Testing a trial state with one node for a Morse-like well

(a) A particle on the line has H = −d²/dx² + V with V = 9e^(−3x) − (1/4)e^(−2x) − 10e^(−x) (ħ²/2m = 1). E₀ < E₁ < … are its levels. Put y = e^(−x) > 0, so that y′ = −y and V = 9y³ − y²/4 − 10y. The state ψ = (y − 1/3)φ with φ = y² e^(−5y) has as many nodes as the eigenfunction of E₁, and mean energy C. Prove or refute the claim E₁ ≤ C.
(b) As in (a), with V = 9e^(−3x) − 9e^(−2x) − 10e^(−x) (which becomes 9y³ − 9y² − 10y), ψ = (y − 3/4)φ and φ = y³ e^(−4y).

Bounds are rounded outwards (lower ones down, upper ones up), and C is rounded towards E₁. Gaps and percentages come from the rounded numbers as printed.

(a) The variational principle covers the trial state only if it is orthogonal to the exact lowest state. Here ψ′/φ = 5y² − 14y/3 + 2/3. Averaging over the normalized φ², ⟨yⁿ⁺¹⟩/⟨yⁿ⟩ = (n + 4)/10, so ⟨y⟩ = 2/5, ⟨y²⟩ = 1/5, ⟨y³⟩ = 3/25, ⟨y⁴⟩ = 21/250 and ⟨y⁵⟩ = 42/625. Then
  norm = ⟨y² − 2y/3 + 1/9⟩ = 1/5 − 4/15 + 1/9 = 2/45
  kinetic = ⟨25y⁴ − 140y³/3 + 256y²/9 − 56y/9 + 4/9⟩ = 21/10 − 28/5 + 256/45 − 112/45 + 4/9 = 13/90
  potential = ⟨9y⁵ − 25y⁴/4 − 53y³/6 + 239y²/36 − 10y/9⟩ = 378/625 − 21/40 − 53/50 + 239/180 − 4/9 = −1453/15000
so C = (13/90 − 1453/15000)/(2/45) = 2141/2000 > 1.070.

Let ξ = P exp(−∫W dx) have one node. States that vanish at ξ's node form a subspace of codimension one, on which Barta's argument works on each side, so E₁ ≥ inf U with U = Hξ/ξ = V + W′ − W² + (2WP′ − P″)/P. W is chosen to cancel the pole, and primes mean d/dx. Take P = y − 1/3 and W = 5/9 − 19y/6. Then
  2WP′ − P″ = 19y²/3 − 19y/9 = (19y/3)(y − 1/3)
  V + W′ − W² = 9y³ − 185y²/18 − 179y/54 − 25/81
  U = 9y³ − 185y²/18 + 163y/54 − 25/81
  U + 25/81 = 9y³ − 185y²/18 + 163y/54 = 9y(y − 185/324)² + 983y/11664 ≥ 0
so E₁ ≥ −25/81 > −0.309.

A second Ritz value is always an upper bound. Take φ = y^(1/3) e^(−10y/3) and the orthogonal χ = (y − 1/10)φ. Matrix elements are taken as (g, Hh) = ∫(g′h′ + Vgh). Averaging over the normalized φ², ⟨yⁿ⁺¹⟩/⟨yⁿ⟩ = (3n + 2)/20, so ⟨y⟩ = 1/10, ⟨y²⟩ = 1/40, ⟨y³⟩ = 1/100, ⟨y⁴⟩ = 11/2000 and ⟨y⁵⟩ = 77/20000. Then
  (φ, Hφ) = ⟨9y³ + 391y²/36 − 110y/9 + 1/9⟩ = 9/100 + 391/1440 − 11/9 + 1/9 = −1799/2400
  (φ, Hχ) = ⟨9y⁴ + 1793y³/180 − 1997y²/120 + 5y/3 − 1/90⟩ = 99/2000 + 1793/18000 − 1997/4800 + 1/6 − 1/90 = −891/8000
  (χ, Hχ) = ⟨9y⁵ + 1631y⁴/180 − 9437y³/450 + 1999y²/400 − 19y/90 + 1/900⟩ = 693/20000 + 17941/360000 − 9437/45000 + 1999/16000 − 19/900 + 1/900 = −1623/80000
  ‖χ‖² = ⟨y² − y/5 + 1/100⟩ = 1/40 − 1/50 + 1/100 = 3/200
The Ritz values solve (E + 1799/2400)(E + 541/400) = 264627/320000, so E₀ ≤ −1009/960 − √((1447/4800)² + 264627/320000) < −2.009 and E₁ ≤ −1009/960 + √((1447/4800)² + 264627/320000) < −0.093. That is less than C, so the claim is true here.

So −0.309 ≤ E₁ ≤ −0.093, a gap of 11% of the spacing E₁ − E₀ (1.94). Numerically (uncertified) E₁ ≈ −0.1036. On the same scale the lower bound misses it by 11%, and the upper by 0.55%.

(b) Here ψ′/φ = 4y² − 7y + 9/4. Averaging over the normalized φ², ⟨yⁿ⁺¹⟩/⟨yⁿ⟩ = (n + 6)/8, so ⟨y⟩ = 3/4, ⟨y²⟩ = 21/32, ⟨y³⟩ = 21/32, ⟨y⁴⟩ = 189/256 and ⟨y⁵⟩ = 945/1024. Then
  norm = ⟨y² − 3y/2 + 9/16⟩ = 21/32 − 9/8 + 9/16 = 3/32
  kinetic = ⟨16y⁴ − 56y³ + 67y² − 63y/2 + 81/16⟩ = 189/16 − 147/4 + 1407/32 − 189/8 + 81/16 = 15/32
  potential = ⟨9y⁵ − 45y⁴/2 + 137y³/16 + 159y²/16 − 45y/8⟩ = 8505/1024 − 8505/512 + 2877/512 + 3339/512 − 135/32 = −393/1024
so C = (15/32 − 393/1024)/(3/32) = 29/32 > 0.90.

The Morse potential V₀ = 9y² − 19y has levels eₙ = −(8/3 − n)² for n < 8/3, and a continuum from 0. Since
  V − V₀ = 9y³ − 18y² + 9y = 9y(y − 1)² ≥ 0
min–max gives E₁ ≥ −25/9.

Take φ = y² e^(−4y) and the orthogonal χ = (y − 1/2)φ. Averaging over the normalized φ², ⟨yⁿ⁺¹⟩/⟨yⁿ⟩ = (n + 4)/8, so ⟨y⟩ = 1/2, ⟨y²⟩ = 5/16, ⟨y³⟩ = 15/64, ⟨y⁴⟩ = 105/512 and ⟨y⁵⟩ = 105/512. Then
  (φ, Hφ) = ⟨9y³ + 7y² − 26y + 4⟩ = 135/64 + 35/16 − 13 + 4 = −301/64
  (φ, Hχ) = ⟨9y⁴ + 5y³/2 − 67y²/2 + 19y − 2⟩ = 945/512 + 75/128 − 335/32 + 19/2 − 2 = −275/512
  (χ, Hχ) = ⟨9y⁵ − 2y⁴ − 155y³/4 + 163y²/4 − 25y/2 + 1⟩ = 945/512 − 105/256 − 2325/256 + 815/64 − 25/4 + 1 = −83/512
  ‖χ‖² = ⟨y² − y + 1/4⟩ = 5/16 − 1/2 + 1/4 = 1/16
The Ritz values solve (E + 301/64)(E + 83/32) = 75625/16384, so E₀ ≤ −467/128 − √((135/128)² + 75625/16384) < −6.04 and E₁ ≤ −467/128 + √((135/128)² + 75625/16384) < −1.25. That is less than C, so the claim is true here.

So −2.78 ≤ E₁ ≤ −1.25, a gap of 32% of the spacing E₁ − E₀ (4.74). Numerically (uncertified) E₁ ≈ −1.364. On the same scale the lower bound misses it by 30%, and the upper by 2.4%.